Two-electron density-matrix bounds for H₂AlSiH₂ with Al–Si at 4.1 Å, (5e, 6o)

The model geometry is Cs, with these bond lengths in Å: Al–Si 2.44; Al–H1 1.59; Al–H2 1.59; Si–H3, Si–H4 1.50. Angles: H1–Al–Si 122°, H2–Al–Si 120°, H3–Si–Al 116°. Dihedrals: H1–Al–Si–H3 −64°, H2–Al–Si–H3 116°. From there Al–Si is set to 4.1 Å, the pieces moving rigidly. H is the Coulomb Hamiltonian of 5 electrons in the 6 natural orbitals of a ²A′ CASSCF/def2-SVP solution, with 13 inner orbitals (10 a′, 3 a″) kept full. This finite model is defined by its integrals in double precision, and its lower bounds say nothing about the continuum.

Orbitals (Cs labels; main atomic weights; outer means beyond the valence shells):
1 (a′): σ(Al–H1); H1 1s 56%, Al 3p 23%
2 (a′): on Si; Si 3s 47%, Si 3p 45%
3 (a′): on Al; Al 3p 54%, Al 3s 27%
4 (a′): Si 3p
5 (a′): σ*(Al–H1); Al 3p 40%, H1 1s 37%
6 (a″): outer

The determinant Φ with occupations |221000⟩ and unpaired spins up lies at −532.8604 hartree. E is H's lowest doublet eigenvalue, in millihartree (mEh) from there, and −E will be called the correlation energy. How closely does each positivity condition bound E, and what does it forbid?

Energy bounds are rounded outwards (lower ones down, upper ones up). The gaps and percentages that follow come from the printed numbers, and are rounded down where marked ≥.

⟨H⟩ is linear in the one- and two-electron density matrices (the moments), so its minimum under conditions that every state obeys is a lower bound, here certified in interval arithmetic. The minimizing moments are called the optimum. With annihilators a, occupations n = a†a and their total N, ⟨B†B⟩ ≥ 0 for any linear combination B of monomials aa (D), a†a† (Q) or a†a (G). For aaa (T1) or a†aa (T2), the three-electron terms cancel in ⟨B†B + BB†⟩ ≥ 0. With S_z = S = 1/2, the sum rules are ⟨X(N↑ − 3)⟩ = ⟨X(N↓ − 2)⟩ = ⟨XS₊⟩ = 0 for X = 1 or a†a. They fix 3 ↑↑, 6 ↑↓ and 1 ↓↓ electron pairs, and 3, 12 and 6 hole pairs. The 578 distinct moments fill blocks of these sizes.
operators | A′ | A″
D, Q, ΔS_z = 0 | 26 | 10
D, Q, ΔS_z = ±1 | 10 | 5
G, ΔS_z = 0 | 52 | 20
G, ΔS_z = ±1 | 26 | 10
T1, ΔS_z = ±1/2 | 55 | 35
T1, ΔS_z = ±3/2 | 10 | 10
T2, ΔS_z = ±1/2 | 195 | 111
T2, ΔS_z = ±3/2 | 55 | 35

H couples Φ by V = 77 mEh to a function with occupations |201200⟩ that lies Δ = 405 above it, so those two alone reach about Δ/2 − √(V² + Δ²/4) = −14. Full CI (115 ²A′ functions) gives a state Ψ with the leading weights |221000⟩ 0.914, |201200⟩ 0.038, |211100⟩ 0.030, |021020⟩ 0.0068, |021002⟩ 0.0025, |202100⟩ 0.0023 and occupations 1.975, 1.886, 1.001, 0.114, 0.019, 0.006. Ψ proves E ≤ −42.5934 and is numerically exact, so a lower bound's gap to that is its own slack. Among cheaper upper bounds, CISD (52 functions) gives −41.04, CISDT (94 functions) gives −41.65 and CISDTQ (113 functions) gives −42.5934, with excitations counted by orbital occupations.

In the ladder, Pauli caps each spin orbital at one electron. An eigenvalue is the least value of a condition's mean square over B with coefficients of norm 1, and the last column has those below −10⁻⁵ of the next two conditions, at each optimum.
conditions | E ≥ | gap | gap over −E | seconds | eigenvalues
D | −1369 | 1326.4066 | 3114% | 0.2 | Q −1.5, G −3.8
D+Pauli | −1019 | 976.4066 | 2292% | 0.1 | Q −1.0, G −2.7
DQ | −62.43 | 19.8366 | 47% | 0.1 | G −0.53, T1 −0.29
DG | −43.023 | 0.4296 | 1.0% | 0.3 | Q −0.0077, T1 −0.0078
DQG | −42.816 | 0.2226 | 0.52% | 0.3 | T1 −0.00089, T2 −0.0029
DQG+T1 | −42.6416 | 0.0482 | 0.11% | 0.5 | T2 −0.00080
DQG+T2 | −42.5945 | 0.0011 | 0.0026% | 2.8 | –
DQG+T1+T2 | −42.5944 | 0.0010 | 0.0023% | 3.1 | –

D alone lets orbital 2 [on Si] hold 2.44 electrons, and Pauli closes 26% of the D gap.

The D+Pauli optimum violates Q, for example on orbital 1 [σ(Al–H1)]. For B = a†₁↑a†₁↓, B†B = (1−n₁↑)(1−n₁↓) = 1 − n₁↑ − n₁↓ + n₁↑n₁↓ has the mean 0.012 in Ψ, but −0.944 in that optimum. In all, Q closes 98% of the D+Pauli gap. Imposing this inequality alone gives E ≥ −643, or 39% of the gain from Q.

The DQ optimum violates G, for example on orbitals 1 [σ(Al–H1)] and 2 [on Si]. For B = a†₁↑a₂↓, B†B = (1−n₁↑)n₂↓ = n₂↓ − n₁↑n₂↓ has the mean 0.011 in Ψ, but −0.152 in that optimum. In all, G closes 99% of the DQ gap. Imposing this inequality alone gives E ≥ −62.28, or 0.8% of the gain from G. All of G on these 2 orbitals gives E ≥ −62.25, or 0.9% of that gain.

The DG optimum violates Q, for example on orbitals 1 [σ(Al–H1)], 2 [on Si] and 4 [Si 3p]. Take B₁ = a†₂↑a†₂↓, B₂ = a†₁↑a†₁↓ and B₃ = a†₂↓a†₄↑.
rounded mean of | Ψ | DG
B₁†B₁ = (1−n₂↑)(1−n₂↓) = 1 − n₂↑ − n₂↓ + n₂↑n₂↓ | 0.0410 | 0.0407
B₂†B₂ = (1−n₁↑)(1−n₁↓) = 1 − n₁↑ − n₁↓ + n₁↑n₁↓ | 0.0121 | 0.0118
B₃†B₃ = (1−n₂↓)(1−n₄↑) = 1 − n₂↓ − n₄↑ + n₂↓n₄↑ | 0.0053 | 0.0057
B₁†B₂ = a₂↓a₂↑a†₁↑a†₁↓ = a†₁↑a†₁↓a₂↓a₂↑ | 0.0001 | −0.0024
B₁†B₃ = (1 − n₂↓)a†₄↑a₂↑ | −0.0131 | −0.0136
B₂†B₃ = a₁↓a₁↑a†₂↓a†₄↑ = a†₂↓a†₄↑a₁↓a₁↑ | −0.0003 | −0.0051
For B = B₁ + B₂ + 3B₃, the last column gives ⟨B†B⟩ = 0.0407 + 0.0118 + 9×0.0057 − 2×0.0024 − 6×0.0136 − 6×0.0051 = −0.0132, against 0.0206 in Ψ. In all, Q closes 48% of the DG gap. Imposing this 3×3 block alone gains next to nothing. All of Q on these 3 orbitals gains next to nothing.

The DQG optimum violates T1, for example on orbitals 1 [σ(Al–H1)], 2 [on Si] and 4 [Si 3p]. Take B₁ = a₂↓a₂↑a₁↑ and B₂ = a₄↑a₂↓a₁↑ (braces are anticommutators).
rounded mean of | Ψ | DQG
{B₁†, B₁} = n₁↑n₂↑n₂↓ + (1−n₁↑)(1−n₂↑)(1−n₂↓) = 1 − n₁↑ − n₂↑ − n₂↓ + n₁↑n₂↑ + n₁↑n₂↓ + n₂↑n₂↓ | 0.91618 | 0.92176
{B₂†, B₂} = n₁↑n₂↓n₄↑ + (1−n₁↑)(1−n₂↓)(1−n₄↑) | 0.00528 | 0.00485
{B₁†, B₂} = −[n₁↑n₂↓ − (1−n₁↑)(1−n₂↓)]a†₂↑a₄↑ = (1 − n₁↑ − n₂↓)a†₂↑a₄↑ | 0.06708 | 0.06825
In the last column the cross term's size exceeds the Cauchy–Schwarz limit √(0.92176×0.00485) = 0.06686. For B = B₁ − 12B₂, ⟨B†B + BB†⟩ = 0.92176 + 144×0.00485 − 24×0.06825 = −0.01784, against 0.06658 in Ψ. In all, T1 closes 78% of the DQG gap. Imposing this 2×2 block alone gains next to nothing. All of T1 on these 3 orbitals gains next to nothing.

The DQG optimum violates T2, for example on orbitals 1 [σ(Al–H1)] and 4 [Si 3p]. For B = a†₁↓a₄↑a₁↑, {B†, B} = n₁↑(1−n₁↓)n₄↑ + (1−n₁↑)n₁↓(1−n₄↑) = n₁↓ − n₁↑n₁↓ + n₁↑n₄↑ − n₁↓n₄↑ has the mean 0.0002 in Ψ, but −0.0005 in that optimum. In all, T2 closes 99.5% of the DQG gap. Imposing this inequality alone gains next to nothing. All of T2 on these 2 orbitals gains next to nothing.

The DQG+T1 optimum violates T2, for example on orbitals 3 [on Al], 4 [Si 3p] and 5 [σ*(Al–H1)]. Take B₁ = a†₃↓a₅↑a₄↑ and B₂ = a†₅↓a₅↑a₄↑.
rounded mean of | Ψ | DQG+T1
{B₁†, B₁} = (1−n₃↓)n₄↑n₅↑ + n₃↓(1−n₄↑)(1−n₅↑) = n₃↓ − n₃↓n₄↑ − n₃↓n₅↑ + n₄↑n₅↑ | 0.00070 | 0.00083
{B₂†, B₂} = n₄↑n₅↑(1−n₅↓) + (1−n₄↑)(1−n₅↑)n₅↓ | 0.00020 | 0.00014
{B₁†, B₂} = −[n₄↑n₅↑ − (1−n₄↑)(1−n₅↑)]a†₅↓a₃↓ = (1 − n₄↑ − n₅↑)a†₅↓a₃↓ | −0.00024 | −0.00043
In the last column the cross term's size exceeds the Cauchy–Schwarz limit √(0.00083×0.00014) = 0.00034. For B = B₁ + 2B₂, ⟨B†B + BB†⟩ = 0.00083 + 4×0.00014 − 4×0.00043 = −0.00033, against 0.00054 in Ψ. In all, T2 closes 98% of the DQG+T1 gap. Imposing this 2×2 block alone gains next to nothing. All of T2 on these 3 orbitals gains next to nothing.

The optima's moments, here and above, are uncertified. In this selection, n with no arrow counts both spins, and S is an orbital's spin.
rounded mean of | Ψ | DQG+T1+T2 | DQG+T1 | DQG | DQ
n₁ | 1.975 | 1.975 | 1.974 | 1.974 | 1.695
n₂ | 1.886 | 1.886 | 1.886 | 1.886 | 1.198
n₃ | 1.001 | 1.001 | 1.001 | 1.001 | 0.995
n₄ | 0.114 | 0.114 | 0.114 | 0.114 | 0.807
n₅ | 0.019 | 0.019 | 0.019 | 0.019 | 0.294
n₆ | 0.006 | 0.006 | 0.006 | 0.006 | 0.011
a†₄↑a†₄↓a₂↓a₂↑ | −0.189 | −0.189 | −0.189 | −0.189 | −0.022
a†₅↑a†₅↓a₁↓a₁↑ | −0.085 | −0.085 | −0.085 | −0.086 | −0.075
a†₆↑a†₆↓a₁↓a₁↑ | −0.052 | −0.052 | −0.052 | −0.053 | −0.070
S₂·S₃ | −0.015 | −0.015 | −0.015 | −0.015 | −0.130
S₃·S₄ | −0.015 | −0.015 | −0.015 | −0.015 | −0.129

So −42.5944 ≤ E ≤ −42.5934. CISD provably holds at least 41.04/42.816 ≥ 95.8% of the correlation energy by DQG, and 41.04/42.5944 ≥ 96.3% by DQG+T1+T2.